Effective mass along ∇x from the ground state's density, in a tetragonal lattice with space group P4mm

In the infinite continuum, H = −∇² + (∇²√ρ)/√ρ has ground state √ρ, where

ρ = 1 − 0.3 C₁ + 0.4 C₂ + 0.15 C₃
C₁ = cos z
C₂ = sin z
C₃ = cos x sin z + cos y sin z

The coordinates are the phases of the reciprocal basis vectors, in which ∇² = ∂x² + ∂y² + 0.75∂z². For small k along ∇x the lowest band is φ|k|². Bound φ = m/m*, which is also a mean-field condensate's superfluid fraction at this density.

Bounds are rounded outwards (lower ones down, upper ones up). Percentages come from the printed numbers.

For periodic u, the state √ρ exp(iκ(x + u)) has energy κ²J, where J = ⟨ρ|∇(x + u)|²⟩ is a mean over the cell. The best u is exact to order κ², so φ = min J. Subdividing the cell proves 0.23 ≤ ρ ≤ 1.77, so φ ≥ 0.23. By Cauchy–Schwarz, any conserved current also gives a lower bound. A uniform one gives φ ≥ 1/⟨1/ρ⟩ ≥ 0.84, and straight streamlines (Leggett) the mean of each line's harmonic mean, φ ≥ 0.99. At fixed x, ρ averages to 1, so no u(x) improves on φ ≤ 1.

Any u has a residual r = ∇·ρ∇(x + u), and correcting it would lower J by exactly ⟨r (−∇·ρ∇)⁻¹ r⟩. Replacing ρ there by its extremes puts the minimum between J − R/0.23 and J − R/1.77, where R = ⟨r (−∇²)⁻¹ r⟩. These eight waves are needed, with −∇²f = tf:

wave | t | mean square
f₁ = sin x sin z | 1.75 | 1/4
f₂ = sin x | 1 | 1/2
f₃ = sin x cos y | 2 | 1/4
f₄ = sin 2x | 4 | 1/2
f₅ = sin x sin 2z | 4 | 1/4
f₆ = sin x cos 2z | 4 | 1/4
f₇ = sin x cos y cos 2z | 5 | 1/8
f₈ = sin 2x cos 2z | 7 | 1/4

∇x·∇C₁ = 0, ∇x·∇C₂ = 0 and ∇x·∇C₃ = −f₁. So u = 0 has r = −0.15 f₁ and R = 0.15²×(1/4)/1.75 ≈ 0.003214, giving 0.9860 ≤ φ ≤ 0.9982, which gains nothing from below. Next vary u in f₁.

−∇·(C₁∇f₁) = (5/4) f₅
−∇·(C₂∇f₁) = (1/2) f₂ − (5/4) f₆
−∇·(C₃∇f₁) = (1/2) f₃ + (1/2) f₄ − (5/4) f₇ − (7/8) f₈

With coefficient c₁, J = 1 + 0.075 c₁ + 0.4375 c₁². Near its minimum, u = −0.086 f₁ has J ≈ 0.99679 and
r = 0.0005 f₁ + 0.0172 f₂ + 0.00645 f₃ + 0.00645 f₄ − 0.03225 f₅ − 0.043 f₆ − 0.016125 f₇ − 0.0112875 f₈.
Then R ≈ 0.000350 (its largest parts being 42% from f₂, 33% from f₆ and 19% from f₅), so 0.9952 ≤ φ ≤ 0.9966. The best u has the symmetry of ∇x·∇ρ, and all such waves up to a cutoff give:

symmetrized waves in u | J ≤ | φ ≥ | φ ≤ | width/(1 − φ) | time
3 with t ≤ 1.75 | 0.99663 | 0.99566 | 0.99651 | 23% | 1 ms
9 with t ≤ 4 | 0.99641 | 0.99625 | 0.99639 | 3.8% | 0.8 ms
21 with t ≤ 7 | 0.996379 | 0.996292 | 0.996367 | 2.1% | 17 ms
49 with t ≤ 11.75 | 0.9963562 | 0.9963465 | 0.9963550 | 0.23% | 5 ms
111 with t ≤ 20 | 0.99635352 | 0.99635274 | 0.99635342 | 0.019% | 20 ms
245 with t ≤ 35 | 0.99635328 | 0.99635324 | 0.99635328 | 0.0011% | 37 ms

So 1.00366006 ≤ m*/m ≤ 1.00366011. Second order in ρ − 1 gives 1 − 0.003214, which is provably too high, by about 12% of 1 − φ. Along ∇z, φ lies in [0.85833, 0.85834], so that direction is heavier.

Changing the modulation gives:

ρ | second order | certified φ
1 − 0.15 C₁ + 0.2 C₂ + 0.075 C₃ | 0.99920 | [0.99917, 0.99918]
1 + 0.4 C₂ + 0.15 C₃ | 0.99679 | [0.99645, 0.99646]
1 − 0.3 C₁ + 0.15 C₃ | 0.99679 | [0.99669, 0.99670]
1 − 0.3 C₁ + 0.4 C₂ | 1 | 1